A one-dimensional cluster ABCD with contact forces

The real line holds one particle A of mass 1, one particle B of mass 2, one particle C of mass 1 and one particle D of mass 1. H = Σpᵢ²/2mᵢ + Σgᵢⱼδ(xᵢ − xⱼ) over six pairs (ħ = 1), where g(AB) = −2, g(AC) = −2, g(AD) = −1, g(BC) = −1, g(BD) = −2 and g(CD) = −3. Is ABCD stable, and where is the bottom E of its spectrum?

Decimal bounds, including those on the margin of stability, are rounded outwards (lower ones down, upper ones up). Percentages come from the printed bounds.

A pair of reduced mass μ has the cusp exp(−κ|x|), with κ = −μg: κ(AB) = 2 × 2/3 = 4/3, κ(AC) = 2 × 1/2 = 1, κ(AD) = 1 × 1/2 = 1/2, κ(BC) = 1 × 2/3 = 2/3, κ(BD) = 2 × 2/3 = 4/3 and κ(CD) = 3 × 1/2 = 3/2. So AB is bound at −½ × 4/3 × 2 = −4/3, AC is bound at −½ × 1 × 2 = −1, AD is bound at −½ × 1/2 × 1 = −1/4, BC is bound at −½ × 2/3 × 1 = −1/3, BD is bound at −½ × 4/3 × 2 = −4/3 and CD is bound at −½ × 3/2 × 3 = −9/4.

Hall–Post: the internal kinetic energy is the sum of the pairs' relative ones with weights (mᵢ + mⱼ)/5, and each weight divides that pair's energy. That gives E ≥ −(4/3)/(3/5) − 1/(2/5) − (1/4)/(2/5) − (1/3)/(3/5) − (4/3)/(3/5) − (9/4)/(2/5) = −55/4 = −13.7500.

Barta: E is at least the least Hψ/ψ of any positive ψ. The product ψ of the six cusps cancels every δ, and decays in each gap at the rate a = Σκ of the pairs spanning it. With vᵢ = −∂ᵢ ln ψ/mᵢ, the twelve orderings up to reflection have
ordering | a | v | Hψ/ψ = −Σ½mv² | probability, rounded to sum to 1
ABCD | 17/6, 7/2, 10/3 | −17/6, −1/3, 1/6, 10/3 | −349/36 | 0.1033
ABDC | 17/6, 7/2, 19/6 | −17/6, −1/3, 1/3, 19/6 | −331/36 | 0.1087
ACBD | 17/6, 4, 10/3 | −17/6, −7/6, 1/3, 10/3 | −373/36 | 0.0903
ACDB | 17/6, 4, 10/3 | −17/6, −7/6, 2/3, 5/3 | −277/36 | 0.0903
ADBC | 17/6, 31/6, 19/6 | −17/6, −7/3, 1, 19/6 | −51/4 | 0.0736
ADCB | 17/6, 31/6, 10/3 | −17/6, −7/3, 11/6, 5/3 | −403/36 | 0.0699
BACD | 10/3, 7/2, 10/3 | −5/3, −1/6, 1/6, 10/3 | −301/36 | 0.0878
BADC | 10/3, 7/2, 19/6 | −5/3, −1/6, 1/3, 19/6 | −283/36 | 0.0924
BCAD | 10/3, 31/6, 10/3 | −5/3, −11/6, 11/6, 10/3 | −421/36 | 0.0595
BDAC | 10/3, 4, 19/6 | −5/3, −2/3, 5/6, 19/6 | −301/36 | 0.0808
CABD | 19/6, 4, 10/3 | −19/6, −5/6, 1/3, 10/3 | −397/36 | 0.0808
CBAD | 19/6, 31/6, 10/3 | −19/6, −1, 11/6, 10/3 | −53/4 | 0.0626
The least value, in CBAD, proves E ≥ −53/4 = −13.2500. The probabilities go as 1/Πa, and averaging with their unrounded values gives E ≤ −9.9045.

The v need not be a gradient. Squaring ∂ᵢ + mᵢvᵢ proves E ≥ −max Σ½mv² whenever the separation speeds of two neighbours, before and after their exchange, add up to at least −2g: 4 for AB, 4 for AC, 2 for AD, 2 for BC, 4 for BD and 6 for CD. The optimum rounds to this, with v reversed and negated in mirror images.
ordering | v | Σ½mv²
ABCD | −2.82, −0.41, 0.21, 3.43 | 10.0488
ABDC | −2.8, −0.57, 0.57, 3.35 | 10.0186
ACBD | −2.92, −1.01, 0.37, 3.19 | 9.9982
ACDB | −3.08, −1.56, 0.76, 1.94 | 10.0124
ADBC | −2.63, −1.95, 0.91, 2.77 | 10.02425
ADCB | −2.73, −2.15, 1.53, 1.67 | 9.99705
BACD | −1.89, −0.3, 0.57, 3.53 | 10.01
BADC | −1.92, −0.15, 0.48, 3.52 | 10.00805
BCAD | −1.67, −1.45, 1.68, 3.1 | 10.05635
BDAC | −1.93, −0.45, 0.92, 3.4 | 10.02935
CABD | −3.07, −0.98, 0.51, 3.03 | 10.0432
CBAD | −2.69, −0.91, 1.6, 2.92 | 9.98935
In ABDC, for instance, AB has 2.23 + 1.77 = 4 with BADC, BD has 1.14 + 2.86 = 4 with ADBC and DC has 2.78 + 3.22 = 6 with ABCD. Hence E ≥ −10.05635.

For an upper bound, let the rate in a gap depend freely on the two groups that it separates: a = 2.8 for A–BCD, 3.6 for B–ACD, 3.2 for C–ABD, 3.3 for D–ABC, 3.7 for AB–CD, 4.1 for AC–BD and 5 for AD–BC.
ordering | probability, rounded to sum to 1 | v | Σ½mv² | contacts Σga
ABCD | 0.1051 | −2.8, −0.45, 0.4, 3.3 | 9.648 | −5.6 − 3.7 − 9.9 = −19.2
ABDC | 0.1083 | −2.8, −0.45, 0.5, 3.2 | 9.368 | −5.6 − 7.4 − 9.6 = −22.6
ACBD | 0.0948 | −2.8, −1.3, 0.4, 3.3 | 10.37 | −5.6 − 4.1 − 6.6 = −16.3
ACDB | 0.0869 | −2.8, −1.3, 0.5, 1.8 | 8.130 | −5.6 − 12.3 − 7.2 = −25.1
ADBC | 0.0802 | −2.8, −2.2, 0.9, 3.2 | 12.27 | −2.8 − 10 − 3.2 = −16
ADCB | 0.0713 | −2.8, −2.2, 1.4, 1.8 | 10.56 | −2.8 − 15 − 3.6 = −21.4
BACD | 0.0817 | −1.8, −0.1, 0.4, 3.3 | 8.770 | −7.2 − 7.4 − 9.9 = −24.5
BADC | 0.0843 | −1.8, −0.1, 0.5, 3.2 | 8.490 | −7.2 − 3.7 − 9.6 = −20.5
BCAD | 0.0605 | −1.8, −1.4, 1.7, 3.3 | 11.11 | −3.6 − 10 − 3.3 = −16.9
BDAC | 0.0760 | −1.8, −0.5, 0.9, 3.2 | 8.890 | −7.2 − 4.1 − 6.4 = −17.7
CABD | 0.0829 | −3.2, −0.9, 0.4, 3.3 | 11.13 | −6.4 − 8.2 − 6.6 = −21.2
CBAD | 0.0680 | −3.2, −0.9, 1.7, 3.3 | 12.82 | −3.2 − 10 − 3.3 = −16.5
The unrounded entries give E ≤ −9.9486, and sums of 3, 8 and 24 such functions give −9.9617, −9.9745 and −9.9811 (0.89 s).

Against E ≤ −9.9811, relative gaps are 38% for Hall–Post, 33% for Barta and 0.39% for the unrounded v, whose bound is −10.0198 (20 ms). Uncertified, the optimum's multipliers (and the trial state) give probability 0.104 (0.107) to ABDC, 0.102 (0.101) to ABCD and 0.094 (0.093) to ACBD, the trial state's three likeliest orderings, while ⟨δ⟩ is 1.89 (1.89) for AB, 1.65 (1.64) for AC, 1.48 (1.49) for AD, 1.67 (1.70) for BC, 1.97 (1.95) for BD and 1.96 (1.94) for CD.

The same bound on the fragments gives thresholds of at least −4.9743 for A + BCD, at least −4.3004 for B + ACD, at least −3.6219 for C + ABD, −43/12 for AB + CD, at least −3.4579 for D + ABC, −7/3 for AC + BD and −7/12 for AD + BC. So ABCD is stable, by at least 5.0068, or about 50% of |E|.